He⁺ beside a point charge of −1 at a separation of 3, lowest π state: a moment bootstrap for the energy, and which identities to add

An electron moves around two fixed point charges on the z axis: A, of charge 2, at z = −1.5, and B, of charge −1, at z = 1.5. Its distances are a from A and b from B. E is the lowest level with angular momentum 1 about the z axis. In atomic units, without the constant Coulomb energy between A and B,
  H = −∇²/2 + V, with V = 1/b − 2/a.
A large variational calculation gives E ≈ −0.238119 (computed), and the continuum for this symmetry starts at 0. The task is to prove a lower bound without a basis set.

Use the prolate spheroidal coordinates λ = (a + b)/3 and μ = (a − b)/3, and let p = λ² − μ², so that λ ≥ 1, −1 ≤ μ ≤ 1 and V = 2μ/p − 2λ/(3p). The lowest state is unique and has no nodes beyond those that its symmetry forces, so it is χ times a function of λ and μ, where χ = x + iy. As ∇²χ = 0, ∇²(χf) = χΔf, where Δf = ∇²f + 2∇χ·∇f/χ. Then
  |∇λ|² = 4(λ² − 1)/(9p), |∇μ|² = 4(1 − μ²)/(9p), ∇λ·∇μ = 0, Δλ = 16λ/(9p), Δμ = −16μ/(9p).

Let ψ be the lowest state, ⟨X⟩ the mean of X with weight |ψ|², and g = ∇ ln(ψ/χ). For any function f, ⟨f(H − E)⟩ = 0, which after integrating by parts reads
  ⟨f|g|²/2 + f(V − E) − Δf/4⟩ = 0.
For any vector field Y, integrating by parts gives
  ⟨Y·g + div Y/2⟩ = 0,
where div includes the weight |χ|², so that div(h∇v) = ∇h·∇v + hΔv. Here Y and ∇f must stay bounded near the charges, have no jumps, and grow at most like a power, so that no boundary term is left. The bootstrap keeps a few of these identities, forgets that they come from a wave function, and allows any probability distribution of the configuration and of g that satisfies them. The bound is the lowest energy of any allowed distribution. An identity that this distribution already satisfies can't improve it alone. One that it violates may not either, if other distributions tie with it. To prove a bound, add the identities with multipliers, so that f and Y become sums. Completing the square in g gives
  ⟨f(V − E) − Δf/4 + div Y/2 − |Y|²/(2f)⟩ ≤ 0, provided that f ≥ 0.
So if the function in these brackets is nowhere negative with E₀ in place of E, then (E − E₀)⟨f⟩ ≥ 0, and E ≥ E₀. “Proved” means that this was verified rigorously for all configurations by Bernstein subdivision. Proved bounds are rounded down, and the gaps and their percentages come from the bounds and E as printed. Limits are for ε → 0⁺, and a vanishing probability can still add to a mean that is large there. The distributions are rounded, so they meet even the kept identities only to within about 3% of their terms.

Each round scans a list of 28 simple identities for single additions, taking each f with its matching Y. It also looks for groups, by adding all the identities up to some degree and, if they gain, dropping the least useful in turn. It sets aside additions that gain too little, are numerically doubtful, or would bring more than 6 new identities or 17 in all. Of the rest it keeps the one with the largest estimate of ln(old gap/new gap)/(n + 1), even if another has a better bound. Here n is the number of identities added, and the gap is to the computed E. Any other additions shown are picked afterwards, and only if their bounds are worse and don't nearly tie. The tests on the distributions also come afterwards, and play no part in the choice.

Start with (1) and (2):
  (1) f = 1: ⟨|g|²⟩/2 + 2⟨μ/p⟩ − 2⟨λ/p⟩/3 − E = 0.
  (2) Y = ∇λ: ⟨∇λ·g⟩ + 8⟨λ/p⟩/9 = 0.
With f = 1 and Y = 3∇λ, E ≥ −2 is proved, which leaves a gap of 1.8 to the computed E.
The allowed distribution with the lowest energy is about this one (computed), which no wave function has:
  probability 1 at λ = 1/ε + 1, μ = 0 (far away, in the midplane), with g = −3∇λ
  probability 3ε at λ = 1, μ = ε − 1 (at A), with g = −3∇λ

Round 1. Some of the candidate identities, tested on this distribution with E = −2:
  (3) Y = μ∇μ: ⟨μ∇μ·g⟩ + 2⟨1/p⟩/9 − 10⟨μ²/p⟩/9 = 0.
    Here the left side is 0 + 0.33 − 1.67 ≈ −1.34.
  (4) Y = μ²∇μ: ⟨μ²∇μ·g⟩ + 4⟨μ/p⟩/9 − 4⟨μ³/p⟩/3 = 0.
    Here the left side is 0 − 0.67 + 2.00 ≈ 1.33.
  (5) Y = ∇μ: ⟨∇μ·g⟩ − 8⟨μ/p⟩/9 = 0.
    Here the left side is 0 + 1.33 ≈ 1.33.
  (6) f = λ: ⟨λ|g|²⟩/2 − 4⟨λ/p⟩/9 − 2⟨λ²/p⟩/3 + 2⟨λμ/p⟩ − E⟨λ⟩ = 0.
    Here the left side tends to +∞.
  (7) f = μ: ⟨μ|g|²⟩/2 + 4⟨μ/p⟩/9 − 2⟨λμ/p⟩/3 + 2⟨μ²/p⟩ − E⟨μ⟩ = 0.
    Here the left side is 0 − 0.67 + 1.00 + 3.00 + 0 ≈ 3.33.
  (8) Y = μ∇λ: ⟨μ∇λ·g⟩ + 8⟨λμ/p⟩/9 = 0.
    Here the left side is 0 − 1.33 ≈ −1.33.
Adding identities to those kept so far would give (computed):
  (3): E ≥ −0.53
  (4): E ≥ −0.66
  (5) and (6): E ≥ −0.26
  (7) and (8): E ≥ −1.70
Keep (5) and (6). Leaving one of them out would give, for example (computed):
  (5) alone: E ≥ −0.36
  (6) alone: E ≥ −1.23
With f = 1 + 0.08λ and Y = 1.536∇λ + 2∇μ, E ≥ −0.261 is proved, which leaves a gap of 0.023.
The allowed distribution with the lowest energy is about this one (computed), which no wave function has:
  probability 0.83 at λ = 3.03, μ = −0.93 (3.2 from A), with g = −1.24∇λ − 1.61∇μ
  probability 0.17 at λ = 1, μ = −0.38 (between A and B, 0.93 from A), with g = −1.42∇λ − 1.85∇μ

Round 2. Some of the candidate identities, tested on this distribution with E = −0.261:
  (3) as above.
    Here the left side is 0.062 + 0.066 − 0.128 ≈ 0.000.
  (7) as above.
    Here the left side is −0.316 − 0.075 + 0.238 + 0.230 − 0.218 ≈ −0.141.
  (9) Y = λ²∇μ: ⟨λ²∇μ·g⟩ − 8⟨λ²μ/p⟩/9 = 0.
    Here the left side is −0.228 + 0.825 ≈ 0.597.
  (8) as above.
    Here the left side is 0.418 − 0.317 ≈ 0.101.
Adding identities to those kept so far would give (computed):
  (3): no gain (meaning under about 1% of what is left to gain)
  (7): E ≥ −0.2482
  (9): E ≥ −0.2536
  (8): E ≥ −0.2540
Keep (7). With f = 1 + 0.075λ − 0.13μ and Y = 1.578∇λ + 2.07∇μ, E ≥ −0.2485 is proved, which leaves a gap of 0.010.
The allowed distribution with the lowest energy is about this one (computed), which no wave function has:
  probability 0.57 at λ = 2.66, μ = −1 (on the axis, 2.5 from A), with g = −1.19∇λ − 1.56∇μ
  probability 0.29 at λ = 3.3, μ = 0 (in the midplane), with g = −1.26∇λ − 1.66∇μ
  probability 0.14 at λ = 1, μ = −0.37 (between A and B, 0.95 from A), with g = −1.41∇λ − 1.84∇μ

Round 3. Some of the candidate identities, tested on this distribution with E = −0.2485:
  (10) Y = λ∇μ: ⟨λ∇μ·g⟩ − 8⟨λμ/p⟩/9 = 0.
    Here the left side is −0.179 + 0.275 ≈ 0.096.
  (8) as above.
    Here the left side is 0.301 − 0.275 ≈ 0.026.
  (11) Y = λ∇λ: ⟨λ∇λ·g⟩ + 10⟨λ²/p⟩/9 − 2⟨1/p⟩/9 = 0.
    Here the left side is −1.29 + 1.24 − 0.06 ≈ −0.11.
  (12) Y = μ²∇λ: ⟨μ²∇λ·g⟩ + 8⟨λμ²/p⟩/9 = 0.
    Here the left side is −0.301 + 0.242 ≈ −0.059.
  (3) as above.
    Here the left side is 0.042 + 0.063 − 0.129 ≈ −0.024.
Adding identities to those kept so far would give (computed):
  (10): E ≥ −0.2466
  (8): E ≥ −0.2479
  (11): E ≥ −0.2470
  (12): E ≥ −0.2473
  (3): E ≥ −0.2479
  (10) and (11): E ≥ −0.2449
Keep (10) and (11). With f = 1 + 0.52λ − 0.23μ and Y = (1.978 + 0.48λ)∇λ + (2.257 + 0.7λ)∇μ, E ≥ −0.2452 is proved, which leaves a gap of 0.0071.
The allowed distribution with the lowest energy is about this one (computed), which no wave function has:
  probability 0.768 at λ = 2.6, μ = −0.41 (3.3 from A), with g = −1.32∇λ − 1.67∇μ
  probability 0.14 at λ = 1.78, μ = −1 (on the axis, 1.2 from A), with g = −1.31∇λ − 1.63∇μ
  probability 0.092 at λ = 1, μ = −0.44 (between A and B, 0.84 from A), with g = −1.52∇λ − 1.82∇μ

Round 4. Some of the candidate identities, tested on this distribution with E = −0.2452:
  (8) as above.
    Here the left side is 0.243 − 0.257 ≈ −0.014.
  (12) as above.
    Here the left side is −0.148 + 0.167 ≈ 0.019.
  (3) as above.
    Here the left side is 0.062 + 0.066 − 0.118 ≈ 0.010.
  (13) Y = λμ∇λ: ⟨λμ∇λ·g⟩ + 10⟨λ²μ/p⟩/9 − 2⟨μ/p⟩/9 = 0.
    Here the left side is 0.565 − 0.642 + 0.036 ≈ −0.041.
  (14) f = μ²: ⟨μ²|g|²⟩/2 − 2⟨1/p⟩/9 + 10⟨μ²/p⟩/9 − 2⟨λμ²/p⟩/3 + 2⟨μ³/p⟩ − E⟨μ²⟩ = 0.
    Here the left side is 0.120 − 0.066 + 0.118 − 0.125 − 0.165 + 0.070 ≈ −0.048.
Adding identities to those kept so far would give (computed):
  (8): E ≥ −0.2444
  (12): E ≥ −0.2446
  (3): E ≥ −0.2446
  (13) and (14): E ≥ −0.2428
Keep (13) and (14). Leaving one of them out would give, for example (computed):
  (13) alone: E ≥ −0.2443
  (14) alone: E ≥ −0.2446
With f = 1 + 0.5646λ − 0.35μ − 0.08μ² and Y = (2.045 + 0.49λ − 0.07λμ)∇λ + (2.29 + 0.8λ)∇μ, E ≥ −0.243 is proved, which leaves a gap of 0.0049.
The allowed distribution with the lowest energy is about this one (computed), which no wave function has:
  probability 0.698 at λ = 2.45, μ = −0.67 (2.7 from A), with g = −1.3∇λ − 1.65∇μ
  probability 0.2 at λ = 2.39, μ = −0.03 (3.5 from A), with g = −1.36∇λ − 1.78∇μ
  probability 0.046 at λ = 1, μ = −0.74 (between A and B, 0.39 from A), with g = −1.45∇λ − 1.74∇μ
  probability 0.037 at λ = 1, μ = −0.07 (between A and B, 1.4 from A), with g = −1.6∇λ − 1.94∇μ
  probability 0.019 at λ = 3.1, μ = −1 (on the axis, 3.2 from A), with g = −1.25∇λ − 1.58∇μ

Round 5. Some of the candidate identities, tested on this distribution with E = −0.243:
  (8) as above.
    Here the left side is 0.257 − 0.261 ≈ −0.004.
  (3) as above.
    Here the left side is 0.063 + 0.067 − 0.127 ≈ 0.003.
  (12) as above.
    Here the left side is −0.174 + 0.179 ≈ 0.005.
  (15) f = λ²: ⟨λ²|g|²⟩/2 + 2⟨1/p⟩/9 − 10⟨λ²/p⟩/9 − 2⟨λ³/p⟩/3 + 2⟨λ²μ/p⟩ − E⟨λ²⟩ = 0.
    Here the left side is 2.32 + 0.07 − 1.24 − 1.69 − 1.22 + 1.36 ≈ −0.40.
  (9) as above.
    Here the left side is −0.530 + 0.543 ≈ 0.013.
  (16) Y = λ³∇μ: ⟨λ³∇μ·g⟩ − 8⟨λ³μ/p⟩/9 = 0.
    Here the left side is −1.19 + 1.24 ≈ 0.05.
  (17) Y = λ²∇λ: ⟨λ²∇λ·g⟩ + 4⟨λ³/p⟩/3 − 4⟨λ/p⟩/9 = 0.
    Here the left side is −2.85 + 3.37 − 0.24 ≈ 0.28.
  (18) f = λ³: ⟨λ³|g|²⟩/2 + 2⟨λ/p⟩/3 − 2⟨λ³/p⟩ − 2⟨λ⁴/p⟩/3 + 2⟨λ³μ/p⟩ − E⟨λ³⟩ = 0.
    Here the left side is 5.61 + 0.36 − 5.06 − 4.01 − 2.79 + 3.32 ≈ −2.57.
Adding identities to those kept so far would give (computed):
  (8): no gain
  (15) and (17): no gain
  (3): E ≥ −0.2426
  (3), (9), (12), (15), (16) and (18): E ≥ −0.2389
Keep (3), (9), (12), (15), (16) and (18). Leaving one of them out would give, for example (computed):
  (3), (9), (12), (15) and (16) alone: E ≥ −0.2424
  (3), (9), (12), (15) and (18) alone: E ≥ −0.2393
With f = 1 + 0.1987λ − 0.067μ − 0.05λ² − 0.07μ² + 0.004λ³ and Y = (1.68663 − 0.067λ − 0.022λμ − 0.08μ²)∇λ + (1.98 + 0.37λ + 0.26μ − 0.12λ² + 0.013λ³)∇μ, E ≥ −0.23897 is proved, which leaves a gap of 0.00085.
The allowed distribution with the lowest energy is about this one (computed), which no wave function has:
  probability 0.485 at λ = 2.05, μ = −0.74 (2.0 from A), with g = −1.24∇λ − 1.73∇μ
  probability 0.24 at λ = 2.05, μ = −0.11 (2.9 from A), with g = −1.25∇λ − 1.87∇μ
  probability 0.16 at λ = 4.12, μ = −0.76 (5.0 from A), with g = −1.14∇λ − 1.73∇μ
  probability 0.079 at λ = 4.15, μ = −0.14 (6.0 from A), with g = −1.13∇λ − 1.86∇μ
  probability 0.019 at λ = 1, μ = −0.74 (between A and B, 0.39 from A), with g = −1.37∇λ − 1.76∇μ
  probability 0.017 at λ = 1, μ = −0.12 (between A and B, 1.3 from A), with g = −1.4∇λ − 1.91∇μ

Round 6. Some of the candidate identities, tested on this distribution with E = −0.23897:
  (19) f = λμ: ⟨λμ|g|²⟩/2 + 2⟨λμ²/p⟩ − 2⟨λ²μ/p⟩/3 − E⟨λμ⟩ = 0.
    Here the left side is −0.480 + 0.394 + 0.406 − 0.323 ≈ −0.003.
  (17) as above.
    Here the left side is −3.40 + 3.61 − 0.23 ≈ −0.02.
  (20) Y = λ³∇λ: ⟨λ³∇λ·g⟩ + 14⟨λ⁴/p⟩/9 − 2⟨λ²/p⟩/3 = 0.
    Here the left side is −11.1 + 11.8 − 0.7 ≈ 0.0.
  (21) Y = λμ²∇λ: ⟨λμ²∇λ·g⟩ + 10⟨λ²μ²/p⟩/9 − 2⟨μ²/p⟩/9 = 0.
    Here the left side is −0.456 + 0.476 − 0.023 ≈ −0.003.
  (22) Y = λμ∇μ: ⟨λμ∇μ·g⟩ + 2⟨λ/p⟩/9 − 10⟨λμ²/p⟩/9 = 0.
    Here the left side is 0.105 + 0.113 − 0.219 ≈ −0.001.
Adding identities to those kept so far would give (computed):
  (19): no gain
  (17): E ≥ −0.23893
  (20): no gain
  (21): no gain
  (22): no gain
  (17) and (20): E ≥ −0.23860
Keep (17) and (20). With f = 1 + 0.6151λ − 0.0859μ − 0.2154λ² − 0.088μ² + 0.0228λ³ and Y = (1.9966 + 0.204λ − 0.16λ² − 0.037λμ − 0.12μ² + 0.022λ³)∇λ + (2.0386 + 1.116λ + 0.32μ − 0.43λ² + 0.05λ³)∇μ, E ≥ −0.23862 is proved, which leaves a gap of 0.00050.

With 17 identities, the gap is 0.028% of the first one, and 0.21% of the binding energy.